Consistent marginals for the spin-(½, 2) XXZ two-leg ladder with single-ion anisotropy

Each cell n ∈ ℤ has spins aₙ and bₙ of lengths ½ and 2 (ħ = 1), and

H = Σₙ [−(aˣₙaˣₙ₊₁ + aʸₙaʸₙ₊₁) − (bˣₙbˣₙ₊₁ + bʸₙbʸₙ₊₁) − 2 (aᶻₙaᶻₙ₊₁ + bᶻₙbᶻₙ₊₁) + aˣₙbˣₙ + aʸₙbʸₙ + 2 aᶻₙbᶻₙ − 0.25 (bᶻₙ)²].

Bound the ground-state energy per cell, e, by requiring a cluster's density matrix to look translation invariant.

Gaps and percentages come from the printed, rounded numbers, unless stated otherwise.

On the consecutive sites b₁, a₂, b₂, a₃, b₃ (written b₁…b₃), sharing each term equally among its copies gives

K = −(aˣ₂aˣ₃ + aʸ₂aʸ₃) − (1/2) (bˣ₁bˣ₂ + bʸ₁bʸ₂ + bˣ₂bˣ₃ + bʸ₂bʸ₃) − 2 aᶻ₂aᶻ₃ − bᶻ₁bᶻ₂ − bᶻ₂bᶻ₃ + (1/2) (aˣ₂bˣ₂ + aʸ₂bʸ₂ + aˣ₃bˣ₃ + aʸ₃bʸ₃) + aᶻ₂bᶻ₂ + aᶻ₃bᶻ₃ − (1/12) [(bᶻ₁)² + (bᶻ₂)² + (bᶻ₃)²],

whose translates add up to H. The lowest sectors of K begin at −9.878 for total Sᶻ = ±4 (25 states), −11.596154 for ±5 (13) and −9.082 for ±6 (5). So e ≥ −11.59616 (bounds are verified and rounded outwards). Averaged over translations, the true state has the same reduced density matrix (marginal) on b₁a₂b₂ and b₂a₃b₃, and minimizing ⟨K⟩ under that condition raises the bound to −11.57781. To see what matters, each row below requires one more operator to have the same mean on all its copies in the cluster. Each was picked for its gain and simplicity, from up to 13 tried at that step.

operator | copies' means in the previous optimal density matrix | e ≥ | part of the full gain so far | lost if only this row is dropped (from unrounded values)
(bᶻₙ)² | 3.999, 3.979, 3.962 | −11.57901 | 93% | 83%
aᶻₙ(bᶻₙ)³ | −3.964, −3.968 | −11.57877 | 95% | 4%
aˣₙbˣₙ + aʸₙbʸₙ | −0.154, −0.160 | −11.57809 | 98% | 4%

The multipliers of these conditions add terms that cancel between translates. Rounded, they give the certificate

K′ = −(aˣ₂aˣ₃ + aʸ₂aʸ₃) − 0.5 (bˣ₁bˣ₂ + bʸ₁bʸ₂) − 0.5 (bˣ₂bˣ₃ + bʸ₂bʸ₃) − 2 aᶻ₂aᶻ₃ − bᶻ₁bᶻ₂ − bᶻ₂bᶻ₃ + 0.75 (aˣ₂bˣ₂ + aʸ₂bʸ₂) + 0.25 (aˣ₃bˣ₃ + aʸ₃bʸ₃) + aᶻ₂bᶻ₂ + aᶻ₃bᶻ₃ + 0.6 (bᶻ₁)² − 0.85 (bᶻ₂)² + 0.25 aᶻ₂(bᶻ₂)³ − 0.25 aᶻ₃(bᶻ₃)³.

The lowest sectors of K′ begin at −11.526 for total Sᶻ = ±4, −11.57844 for ±5 and −10.634 for ±6. So e ≥ −11.57844. The last row's −11.57809 uses the multipliers before rounding, and the full −11.57781 uses all the conditions, in separate certificates.

Matrix-product states of bond dimension χ give e ≤ −11.5748 (χ = 2) and −11.57702 (χ = 4 to 32). The best product state found has −11.50000, so the correlation energy is about 0.07702. The table's three lower bounds impose no condition, equal means for the terms of H, and equal marginals. The gap from the third to −11.57702 is given relative to the correlation energy.

best cluster tried of each length | states | no condition | terms of H | marginals | gap | time
a₁…b₂ | 100 | −11.5820 | −11.5820 | −11.5820 | 6.5% | 0.5 s
b₁…b₃ | 500 | −11.59616 | −11.57807 | −11.57781 | 1.0% | 0.6 s
a₁…b₃ | 1000 | −11.5829 | −11.57782 | −11.57781 | 1.0% | 2 s

Hence −11.57781 ≤ e ≤ −11.57702. The lower bound comes from the marginals on a₁…b₃, by a separate certificate that is not printed. On a₁…b₃, operators outside H close 1% of the gap left at −11.57782.

uncertified mean | optimum on 5 spins | on 6 | trial state
aˣₙaˣₙ₊₁ + aʸₙaʸₙ₊₁ | 0.002 | 0.002 | 0.002
bˣₙbˣₙ₊₁ + bʸₙbʸₙ₊₁ | 0.010 | 0.010 | 0.008
aᶻₙaᶻₙ₊₁ | 0.244 | 0.244 | 0.244
bᶻₙbᶻₙ₊₁ | 3.974 | 3.974 | 3.975
aˣₙbˣₙ + aʸₙbʸₙ | −0.155 | −0.155 | −0.153
aᶻₙbᶻₙ | −0.990 | −0.990 | −0.990
(bᶻₙ)² | 3.981 | 3.981 | 3.981
aᶻₙ(bᶻₙ)³ | −3.968 | −3.968 | −3.970

With coefficient g on O = (bᶻₙ)², equal marginals within b₁…b₃ and freshly optimized trial states with χ ≤ 16 give:

g | e ≥ | e ≤ | product state | gap | ⟨O⟩ at the optimum | in the trial state
−0.125 | −11.08033 | −11.07944 | −11.00000 | 1.1% | 3.979 | 3.980
−0.25 | −11.57781 | −11.57702 | −11.50000 | 1.0% | 3.981 | 3.981
−0.375 | −12.07546 | −12.07475 | −12.00000 | 0.95% | 3.982 | 3.982
−0.5 | −12.57325 | −12.57261 | −12.50000 | 0.88% | 3.983 | 3.983
−0.75 | −13.56922 | −13.56870 | −13.50000 | 0.76% | 3.985 | 3.985